Temple and Schur bounds for Cr₃ as a triangle

All 3 sites are Cr³⁺ (s = 3/2). H = Σ J Sᵢ·Sⱼ over 3 bonds (model values, cm⁻¹):
J = 20 on 2–3
J = 16 on 1–3
J = 12 on 1–2
Bound E(S), the lowest energy of total spin S, and find the ground state's spin.

Bounds are rounded outwards (lower ones down, upper ones up), and the terms of Schur's sum are rounded up. Errors and differences come from the printed numbers.

With S(…) summing spins, H is H₀ = 12 S₁·S₂ + 16 S(1,2)·S₃ plus V = 4 S₂·S₃. If S(1,2) has spin a, H₀ has Kambe's levels ε = −2 a(a+1) + 8 S(S+1) − 75. Also 4 S₂·S₃ ≥ −4×(3/2)×(3/2 + 1) = −15.

By Weyl, a sector's nth level is at least its nth ε − 15; ρ is this bound for n = 2. Its first Kambe state has ⟨H⟩ = η ≥ E, where each bond of V adds J × projection factors × the dot product of the groups it joins. V's squared elements w to other states follow from 6j symbols, and only nonzero ones are listed. Temple gives E ≥ η − Σw/(ρ − η) if η < ρ. The Schur complement gives E ≥ L if L < ρ and Σ w/(ε − 15 − L) ≤ η − L.

S = 3/2, 4 multiplets: a = 3 at ε = −69, 2 at −57, 1 at −49, 0 at −45.
  η = −69 + 4×(1/2)×(−6) = −81, and ρ = −72.
  To a = 2 at −57: w = 4²×63/80 = 12.6
  Temple: E ≥ −81 − 12.6/9 ≥ −82.400.
  Schur: L = −82.232 works, as 12.6/10.232 ≤ 1.2315 ≤ 1.232.

S = 1/2, 2 multiplets: a = 2 at ε = −81, 1 at −73.
  η = −81 + 4×(1/2)×(−9/2) = −90, and ρ = −88.
  To a = 1 at −73: w = 4²×3/4 = 12
  Temple: E ≥ −90 − 12/2 ≥ −96.000.
  Schur: L = −92.606 works, as 12/4.606 ≤ 2.6053 ≤ 2.606.

Diagonalization certifies −81.7248 ≤ E(3/2) ≤ −81.7247. Errors from that upper end, relative to η − E ≈ −81 + 81.7247 = 0.7247, with Schur and Ritz keeping the lowest Kambe states exactly:
  Weyl: ≥ −84 (314%)
  Temple: ≥ −82.400 (93%)
  1 state: ≥ −82.232 (70%), ≤ −81 (100%)
  2 states: ≥ −81.760 (4.9%), ≤ −81.674 (7.0%)
  3 states: ≥ −81.7275 (0.39%), ≤ −81.7211 (0.50%)
Second-order perturbation theory, −81 − 12.6/12 ≈ −82.050, is too low by 45% of η − E.

For other spins Weyl gives E(5/2) ≥ −44 from a = 3, E(7/2) ≥ 12 from a = 3, E(9/2) ≥ 84 from a = 3. So S = 1/2 is lowest, by between −81.7248 + 90 = 8.2752 and −81.7247 + 92.606 = 10.8813 cm⁻¹.